Temple's bound with a proved gap for a 10-site piece of the triangular lattice in the Hubbard model

The sites, with one orbital each, lie on a triangular grid:

       1
 2   3   4   5
   6       7
 8   9  10

The 14 nearest-neighbour bonds are 2–3–4–5, 8–9–10, 1–3, 1–4, 2–6, 3–6, 4–7, 5–7, 6–8, 6–9 and 7–10. The Hamiltonian is H = −t Σ hᵢⱼ + U Σ nᵢ↑nᵢ↓, where hᵢⱼ = Σσ (c†ᵢσ cⱼσ + h.c.) hops along a bond. Here t = 1 and U = 0.5, so energies are in units of t.

With nine electrons and total spin 3/2, this finite lattice model has 19,800 multiplets, with energies E₀ ≤ E₁ ≤ …. We bound E₀ from both sides, using only products of the Hamiltonian with vectors.

Bounds are rounded outwards: lower ones (including Temple's ρ) down, and upper ones (the mean energies) up. Differences and percentages come from the printed numbers.

Temple's inequality says that a state with mean energy m and variance σ² gives E₀ ≥ m − σ²/(ρ − m), provided that m < ρ ≤ E₁. It follows from ⟨(H − E₀)(H − ρ)⟩ ≥ 0. A Ritz value for E₁ is an upper bound, so it can't serve as ρ. But the repulsion is positive, so no level Eⱼ falls as U grows, and at U = 0 all are known. The one-electron levels are −3.0266, −2.1701, −1.6308, −0.3111, −0.2010, 1, 1.2648, 1.4812, 1.5937 and 2. Listing their occupations from the lowest up, the free quartets begin:

level | occupations | energy
E₀ | 222111 | −13.1671
E₁ | 2221101 | −12.9023
E₂ | 22211001 | −12.6859
E₃ | 222110001 | −12.5734
E₄ | 2221100001 | −12.1671
E₅ | 221211 | −11.8474

The free E₁ gives ρ = −12.903, but at U = 0.5 the best trial state has m = −12.317302, which is above it. So start from E₅ ≥ −11.848 and raise U in steps, with the start and the steps planned from the numerical low spectrum up to the final U. Eⱼ ≥ x means that at most j levels lie below x, so finding i of them in a window under x leaves at most j − i below the window, there and at all larger U. Residuals verify each value to 10⁻⁴ (0.4 s in all, without the planning).

U | known | eigenvalues found below that | conclusion
0.15 | E₅ ≥ −11.848 | −11.89895 | E₄ ≥ −11.900
0.35 | E₄ ≥ −11.900 | −11.9678 | E₃ ≥ −11.968
0.4 | E₃ ≥ −11.968 | −11.99994 | E₂ ≥ −12.001
0.5 | E₂ ≥ −12.001 | −12.0732 | E₁ ≥ −12.074

So ρ = −12.074 is valid at U = 0.5, whereas such a chain from E₃ or E₄ is estimated to end near −12.65 or −12.32. The trial states are Lanczos vectors grown from the free ground quartet, which has Σ⟨nᵢ↑nᵢ↓⟩ = 2×0.117 + 0.164 + 2×0.150 + 2×0.179 + 2×0.257 + 0.187 = 1.757, and so m ≈ −13.1671 + 0.5×1.757. The tridiagonal matrix begins with −12.29, −6.06, −6.23, −3.94, −1.91 on its diagonal and 0.39, 2.17, 2.59, 4.72 beside it. Lehmann's bound is Temple's for the vector of the same Krylov space that makes it highest. Widths are shares of the 0.0293 that m gains in all.

Lanczos steps | m ≥ E₀ | σ² | ρ − m | Temple | width | Lehmann | width
0 | −12.288 | 0.151 | 0.214 | −13.00 | 2430% | −13.00 | 2430%
1 | −12.3127 | 0.0182 | 0.2387 | −12.389 | 260% | −12.381 | 233%
2 | −12.316 | 0.00427 | 0.242 | −12.334 | 61% | −12.330 | 48%
3 | −12.3167 | 0.00187 | 0.2427 | −12.3245 | 27% | −12.3216 | 17%
4 | −12.31699 | 0.000719 | 0.24299 | −12.3200 | 10% | −12.3188 | 6.2%
6 | −12.31716 | 0.000294 | 0.24316 | −12.3184 | 4.2% | −12.31766 | 1.7%
8 | −12.31723 | 0.000178 | 0.24323 | −12.31797 | 2.5% | −12.31743 | 0.68%
10 | −12.317287 | 0.000094 | 0.243287 | −12.31768 | 1.3% | −12.317374 | 0.30%
12 | −12.317302 | 0.000012 | 0.243302 | −12.317352 | 0.17% | −12.317327 | 0.085%

Taking E₀ ≈ −12.317302, after one step the upper bound is off by 0.0046 and Temple's by 0.072. The inequality allows the admixed states to sit at ρ, 0.243 above E₀, while their typical excitation energy σ²/(m − E₀) is 0.0182/0.0046 ≈ 4.0. Temple's last bound is −12.317352, and Lehmann's best gives −12.317327 ≤ E₀ ≤ −12.317302. This quartet is nondegenerate, with the next at least 0.243302 higher.